A bulk exciton with Rashba coupling in both bands

In effective atomic units, H = ½p² + 0.75(σ_xp_y − σ_yp_x) − 0.2(τ_xp_y − τ_yp_x) − 1/r describes the relative motion at zero total momentum, with Pauli matrices σ and τ for the two carriers and no exchange. Enclose E, the lowest level with J_z = L_z + (σ_z + τ_z)/2 = 2 and even parity in z, in the 3D continuum.

Bounds are rounded outwards (lower ones down, upper ones up), and each ε up to which W ≥ 0 is proved is rounded down. Gaps and percentages come from the printed numbers.

Without the attraction, H₀ has the lowest band ½p² − √((0.95p_y)² + (0.95p_x)²). Its minimum is at |p| = 0.95, where the energy is E₀ = −0.95²/2 = −0.45125.

Absorbing the coupling into a matrix gauge field costs at most (0.9025 + 0.9025)/2, so the diamagnetic inequality gives E ≥ −0.5 − 0.9025 = −1.4025. Giving 0.17p² to the attraction puts its lowest level in this sector, n = 2, at −0.125/0.34. Then the band of H₀ − 0.17p² starts at −0.95²/1.32 = −361/528. Together, E ≥ −1.0514. From above, the trial function r e^(−λr) with nℓ, m, spin = 2p, 1, ↑↑ has ⟨H⟩ = 0.5λ² − 0.5λ, and λ = 0.5 gives E ≤ −0.125.

To prove E ≥ ε, show that H − ε has no negative eigenvalue. For a share t of the kinetic energy, write H − ε = [t(p² + λ²)/2 − 1/r] + W. The bracket is diagonal in the Sturmians, which are Coulomb functions with the common exponent λ and ⟨1/r⟩ = 1. Its entries are tλn − 1, with n = radial nodes + ℓ + 1, so only the first few are negative. If W ≥ 0, then W ≥ WP(PWP)⁻¹PW for any projector P (Aronszajn), and with P on a few Sturmians that leaves a finite matrix. For one function φ, with w = ⟨s, Wφ⟩ on each Sturmian s, the determinant changes sign, so that one negative eigenvalue is lifted, if ⟨φ, Wφ⟩ + Σw²/(tλn − 1) < 0. Sturmians left out of a table have w = 0.

Take t = 0.3, λ = 1.3 and ε = −0.9. Then the band of H₀ − 0.15p² starts at −0.95²/1.4 = −361/560. That is at least ε + tλ²/2 = −0.6465, so W ≥ 0. For the single Sturmian φ with nℓ, m, spin = 2p, 1, ↑↑,
  Wφ = [1.82/r + 0.055 + 0.75(σ_xp_y − σ_yp_x) − 0.2(τ_xp_y − τ_yp_x)]φ.
The table has each operator's element between s and φ at λ = 1. By scaling, w is their sum with the weights 0.055/1.3 ≈ 0.042308, 0.75 and −0.2, plus 1.82 for s = φ.
s (nℓ, m, spin) | overlap | σ_xp_y − σ_yp_x | τ_xp_y − τ_yp_x | w | tλn − 1 | w²/(tλn − 1)
2p, 1, ↑↑ | 2 | 0 | 0 | 1.905 | −0.22 | −16.50
3p, 1, ↑↑ | −1 | 0 | 0 | −0.04231 | 0.17 | 0.011
3d, 2, ↑↓ | 0 | 0 | −2 | 0.4000 | 0.17 | 0.9412
3d, 2, ↓↑ | 0 | −2 | 0 | −1.500 | 0.17 | 13.24
The last column and ⟨φ, Wφ⟩ = 1.905 add up to −0.40 < 0. That lifts the bracket's only negative entry, so E ≥ −0.9.

Now P takes all Sturmians with n ≤ N. The upper bound is Rayleigh–Ritz's in the same shells, with its own λ, and both are checked in interval arithmetic.
N | functions | λ | t | lower | upper | gap/binding | seconds, given λ
2 | 1 | 1.3 | 0.3 | −0.90 | −0.12 | 2.7 | 0.008
3 | 4 | 1.3 | 0.25 | −0.819 | −0.55 | 0.92 | 0.008
4 | 9 | 1.3 | 0.226 | −0.777 | −0.698 | 0.27 | 0.009
6 | 25 | 1.3 | 0.21 | −0.7487 | −0.7387 | 0.034 | 0.01
8 | 49 | 1.3 | 0.207 | −0.74452 | −0.74352 | 0.0034 | 0.02
11 | 100 | 1.3 | 0.207 | −0.744108 | −0.744080 | 9.6e-5 | 0.03
15 | 196 | 1.3 | 0.207 | −0.74409703 | −0.74409687 | 5.5e-7 | 0.07
The binding energy obeys 0.29284687 ≤ E₀ − E ≤ 0.29284703, and relative gaps use its lower end. The earlier lower bounds fall short of the best upper one by 225% (diamagnetic inequality), 105% (shared kinetic energy) and 53% (one-function projection).

Perturbation theory from −1/8 adds −1.205 (ℓ = 2) at second order. Its total, −1.330, is below the best lower bound by 200% of the binding energy.

Keeping only the lowest angular momenta, at N = 11 and the same λ, with t searched afresh:
max ℓ | its weight in ψ at N = 15 (uncertified) | lower | upper
1 | 0.2903 | −0.90 | −0.12
2 | 0.4371 | −0.813 | −0.57
3 | 0.2095 | −0.771 | −0.718
4 | 0.0416 | −0.7539 | −0.733
5 | 0.0158 | −0.7470 | −0.7415

At N = 11 and λ = 1.3, a small t leaves more Sturmians with tλn < 1, and a large t makes W ≥ 0 fail sooner:
t | 1/(tλ) | W ≥ 0 is proved up to ε = | lower
0.02 | 38.5 | −0.4774 | none found
0.05 | 15.4 | −0.5173 | none found
0.1 | 7.69 | −0.5859 | −0.74424
0.207 | 3.72 | −0.7440 | −0.744108
0.41 | 1.88 | −1.1113 | −1.112

The best Ritz function's moments (uncertified), with the first trial's in brackets, are ⟨1/r⟩ ≈ 0.417 (0.250), ⟨r⟩ ≈ 2.87 (5.00), ⟨σ_xp_y − σ_yp_x⟩ ≈ −1.13 (0), ⟨τ_xp_y − τ_yp_x⟩ ≈ 1.10 (0), ⟨σ_z⟩ ≈ 0.0735 (1.00) and ⟨σ·τ⟩ ≈ −0.915 (1.00).

Other levels, bounded the same way:
sector | level | lower | upper | level − E ≥ | ≤
J_z = 0, even mirror parity, even in z | 1 | −0.75389 | −0.75388 | −0.00980 | −0.00978
J_z = 0, odd mirror parity, even in z | 1 | −1.16170 | −1.16166 | −0.41761 | −0.41756
J_z = 1, even in z | 1 | −1.04211 | −1.04209 | −0.29802 | −0.29799

Varying a factor on the coupling:
factor | E₀ | binding at least | at most
0.3 | −0.04061 | 0.16472 | 0.16473
0.7 | −0.2211 | 0.24005 | 0.24006
1 | −0.45125 | 0.29284 | 0.29285
1.4 | −0.8845 | 0.35662 | 0.35663